The Neumann gap of a polyomino of 16 squares

· · · A · ·
B C D E F G
H I J · · ·
K L M N · ·
O · P · · ·

With ∂ψ/∂n = 0 on the boundary of these 16 unit squares, the continuum −∇² has λ₁ = 0. Bound λ₂. How good are the upper bounds from its area and moments?

Bounds are rounded outwards (lower ones down, upper ones up). Widths and ratios come from the printed bounds.

Let m be the mean of ψ on a square. Over adjacent pairs, Σ(m − m′)² ≤ ∫|∇ψ|², and the variance within the squares is at most ∫|∇ψ|²/π². Adding the variances between and within them gives 1/λ₂ ≤ 1/a + 1/π², where a is the gap of the squares' graph Laplacian.

Dropping BH, CI, KL and LM leaves a tree. Join every pair of squares by its path. By Cauchy–Schwarz, 16/a is at most the largest total length of the paths through one link.

link | smaller side | sizes | each side's summed distances to it | total length
DJ | ABCDEFG | 7, 9 | 11, 17 | 7×9 + 9×11 + 7×17 = 281
IJ | HIKLO | 5, 11 | 7, 23 | 5×11 + 11×7 + 5×23 = 247
DE | AEFG | 4, 12 | 4, 29 | 4×12 + 12×4 + 4×29 = 212
HI | HKO | 3, 13 | 3, 35 | 3×13 + 13×3 + 3×35 = 183
JM | MNP | 3, 13 | 2, 30 | 3×13 + 13×2 + 3×30 = 155
HK | KO | 2, 14 | 1, 48 | 2×14 + 14×1 + 2×48 = 138
EF | FG | 2, 14 | 1, 42 | 2×14 + 14×1 + 2×42 = 126
CD | BC | 2, 14 | 1, 34 | 2×14 + 14×1 + 2×34 = 110
KO | O | 1, 15 | 0, 62 | 15 + 62 = 77
FG | G | 1, 15 | 0, 56 | 15 + 56 = 71
BC | B | 1, 15 | 0, 48 | 15 + 48 = 63
AE | A | 1, 15 | 0, 44 | 15 + 44 = 59
MN | N | 1, 15 | 0, 44 | 15 + 44 = 59
MP | P | 1, 15 | 0, 44 | 15 + 44 = 59
IL | L | 1, 15 | 0, 40 | 15 + 40 = 55

So a ≥ 16/281 and λ₂ ≥ 0.0566. The full Laplacian has the diagonal (1, 2, 3, 3, 3, 2, 1, 3, 4, 3, 3, 3, 4, 1, 1, 1). With 0.151 taken off it, the pivots are 0.849, 1.85, 2.31, 2.42, 1.26, 1.05, −0.100, 2.20, 2.82, 2.93, 2.28, 1.83, 2.82, 0.494, 0.187, 0.0063. Only G's is negative, so a > 0.151 and λ₂ ≥ 0.148. From above, try a bilinear ψ with these corner values:

 ·  ·  · 13 12  ·  ·
−5 −4  0  9 14 21 23
−6 −5 −2  4 15 21 23
−7 −7 −5 −5 −7  ·  ·
−9 −8 −7 −7 −7  ·  ·
−9 −9 −8 −8  ·  ·  ·

Summed from A to P, ∫|∇ψ|² = (66 + 12 + 88 + 420 + 444 + 256 + 24 + 16 + 76 + 306 + 16 + 28 + 24 + 16 + 4 + 6)/6 = 901/3, ∫ψ² = (5208 + 906 + 316 + 480 + 4182 + 11470 + 17436 + 1414 + 850 + 288 + 2170 + 1654 + 1308 + 1528 + 2758 + 2028)/36 = 13499/9 and ∫ψ = 1. Without its mean, ψ gives λ₂ ≤ 0.201. On triangles of diameter h, Crouzeix–Raviart elements with Liu's correction, and conforming linear ones, give these lower and upper bounds:

h | edges | lower | upper | width/upper | time
1 | 109 | 0.161 | 0.205 | 21% | 6 ms
1/2 | 410 | 0.173 | 0.191 | 9.4% | 10 ms
1/4 | 1588 | 0.1786 | 0.1855 | 3.7% | 20 ms
1/8 | 6248 | 0.1807 | 0.1834 | 1.5% | 0.2 s (also bounding λ₃ to λ₆)

From the picture's lower left corner, the centroid is (37/16, 5/2), the variances of x and y are 1717/768 and 35/24, and their covariance is 11/16. So 3x + 2y, less its mean, gives λ₂ ≤ 0.381, which is 2.1 times the table's 0.1834. The disc of equal area (Szegő–Weinberger) gives 1.8412²π/16 ≤ 0.666, or 3.6 times.